TM gap above band 1 of a hexagonal photonic crystal of round rods, with plane group p3m1

Light in the plane of an infinite crystal obeys −∇²E = (2πν)² εE, for the field perpendicular to the plane, where ν is 1 over the vacuum wavelength. The cell is spanned by two unit vectors 120° apart. With centres in fractional coordinates, ε = 6 in discs of radius 0.11 centred at (0.2, 0.4), (0.2, 0.8) and (0.6, 0.8); and ε = 1 elsewhere. Bound max ν₁(k) and min ν₂(k) over the Brillouin zone.

Bounds, including that on |k|, are rounded outwards (lower ones down, upper ones up). So are the percentages that bound gap/midgap, which come from the printed bounds on ν.

Wave vectors are listed in the reciprocal basis, so exp(2πi G·r) is periodic for integers G = (h, j), and |G|² = (4/3)[h² + hj + j²]. The discs fill f = 3×π×0.11²/(√3/2) ≈ 0.13168 of the cell. So ε has mean 1.658 and Fourier coefficients 5 × f F S, where F = 2J₁(x)/x at x = 2π|G| × radius, and S is the mean of exp(−2πi G·r) over the centres. These are the first few, with each entry calculated from unrounded values:

G | G² | x | F | S | coefficient
(1, 0) | 4/3 | 0.80 | 0.922 | −0.064 − 0.438i | −0.039 − 0.266i
(1, 1) | 4 | 1.38 | 0.779 | −0.206 | −0.106
(2, 0) | 16/3 | 1.60 | 0.714 | −0.436 − 0.709i | −0.205 − 0.333i
(2, 1) | 28/3 | 2.11 | 0.537 | 0.539 | 0.191
(3, 0) | 12 | 2.39 | 0.436 | −0.436 + 0.709i | −0.125 + 0.203i
(2, 2) | 16 | 2.76 | 0.305 | 0.539 | 0.108
(3, 1) | 52/3 | 2.88 | 0.266 | −0.206 | −0.036

Write [g] for a function's matrix in the kept plane waves. Ritz's method, with [ε], gives upper bounds. By Cauchy–Schwarz, multiplication by a positive g is at least the operator that is [1/g]⁻¹ on those waves and 0 on the rest. Apply that to g = c − ε, with a constant c > 6. The omitted waves then decouple and see ε = c. So replacing [ε] by c − [1/g]⁻¹ gives lower bounds, so long as each omitted wave has |k + G|² ≥ cν².

For example, at k = (1/2, 0) keep the two waves with |k + G|² = 1/3, the next having 1. The better standing wave puts 0.1317 + 0.0538 of its square in the discs, so its Ritz value is ν² ≈ (1/3)/(0.1855×6 + 0.8145×1), and ν₁ ≤ 0.416. For ν = 0.336, c ≈ 8.858, and the replacement's larger eigenvalue is c − 1/(0.1855×0.34990 + 0.8145×0.12726) ≈ 2.925, at most |k|²/ν² ≈ 2.953. So ν₁ ≥ 0.336 there.

Symmetry and time reversal leave 1/12 of the zone, a triangle with corners Γ = (0, 0), M = (1/2, 0) and K = (1/3, 1/3). There |k| ≤ 0.667, so c = (least omitted |G| − 0.667)²/0.73², rounded down, serves up to ν = 0.73. Where a coarse search puts the edges:

waves | next G² | c | ν₁ at K | ν₂ at M | time
13 | 16/3 | 5.06 | ≤ 0.449, no lower bound | ≤ 0.476, no lower bound | 3 ms
43 | 52/3 | 22.9 | [0.4344, 0.4410] | [0.4641, 0.4696] | 8 ms
121 | 48 | 73.5 | [0.4391, 0.4405] | [0.46808, 0.46900] | 46 ms
349 | 388/3 | 215 | [0.44007, 0.44031] | [0.46872, 0.46890] | 0.7 s

With 349 waves, the symmetry points and corners have:

k | vacuum ν² | ν₁ | ν₂
Γ | 0, 4/3 (×6) | [0.000, 0.001] | [0.685, 0.686]
M | 1/3 (×2) | [0.401, 0.402] | [0.468, 0.469]
K | 4/9 (×3) | [0.440, 0.441] | [0.505, 0.506]

The quadratic form is convex in k. So on a triangle, the top Ritz value in the centre's lowest state is greatest at a corner, and bounds ν₁ from above. Five triangles give ν₁ ≤ 0.4688:

corners | its ν there
Γ, M, (1/6, 1/6) | 0.0362, 0.4400, 0.2556
(1/6, 1/6), (1/3, 1/12), (1/4, 1/4) | 0.2576, 0.3333, 0.3755
(1/4, 1/4), (1/3, 1/12), (1/3, 5/24) | 0.3733, 0.3346, 0.4034
(1/4, 1/4), (1/3, 5/24), K | 0.3806, 0.4020, 0.4650
(1/3, 1/12), M, K | 0.3509, 0.4125, 0.4688

For ν₂, take the lower-bound form, replace it by its tangent in k at the centre, and add a large penalty, of rank one, on its own lowest state there. The least eigenvalue is then at most ν₂², and concave in k, so it's least at a corner. Five triangles give ν₂ ≥ 0.4342:

corners | its ν there
Γ, (1/4, 0), (1/6, 1/6) | 0.6764, 0.6054, 0.5924
(1/6, 1/6), (1/3, 1/12), K | 0.5907, 0.5302, 0.4623
(1/4, 0), (1/3, 1/12), (1/6, 1/6) | 0.6064, 0.5313, 0.5967
(1/4, 0), M, (1/3, 1/12) | 0.6009, 0.4342, 0.5345
(1/3, 1/12), M, K | 0.5204, 0.4466, 0.4699

Now bisect the worst cell repeatedly, each half keeping its parent's bound if that is better.

triangles | max ν₁ ≤ | min ν₂ ≥ | gap/midgap ≥ | time
1 + 1 | 0.4982 | 0.4141 | not proved | 0.4 s
5 + 5 | 0.4688 | 0.4342 | not proved | 2.2 s
20 + 20 | 0.4408 | 0.4674 | 5.8% | 8.5 s
80 + 80 | 0.4404 | 0.4687 | 6.2% | 34 s

So 0.4404 < ν < 0.4687 has no TM mode. Conversely ν₁ ≥ 0.44007 at K and ν₂ ≤ 0.4689 at M, which encloses both edges and limits the ratio to 6.4%. Before rounding, the cutoff's uncertainty in those two levels makes up nearly all of the enclosures' combined width. Those two Ritz states hold 71% and 48% of their electric energy where ε = 6.

TE modes fill this gap: band 1 runs from 0 at Γ to above 0.576 at K.

With 151 waves and other sizes:

radius | max ν₁ | min ν₂
0.095 | [0.471, 0.474] | [0.491, 0.493]
0.105 | [0.449, 0.451] | [0.475, 0.477]
0.115 | [0.428, 0.431] | [0.460, 0.462]
0.125 | [0.410, 0.412] | [0.445, 0.447]

Raising ε anywhere lowers every frequency, so 0.451 < ν < 0.46 stays free of TM modes even if each radius errs independently by up to 0.005.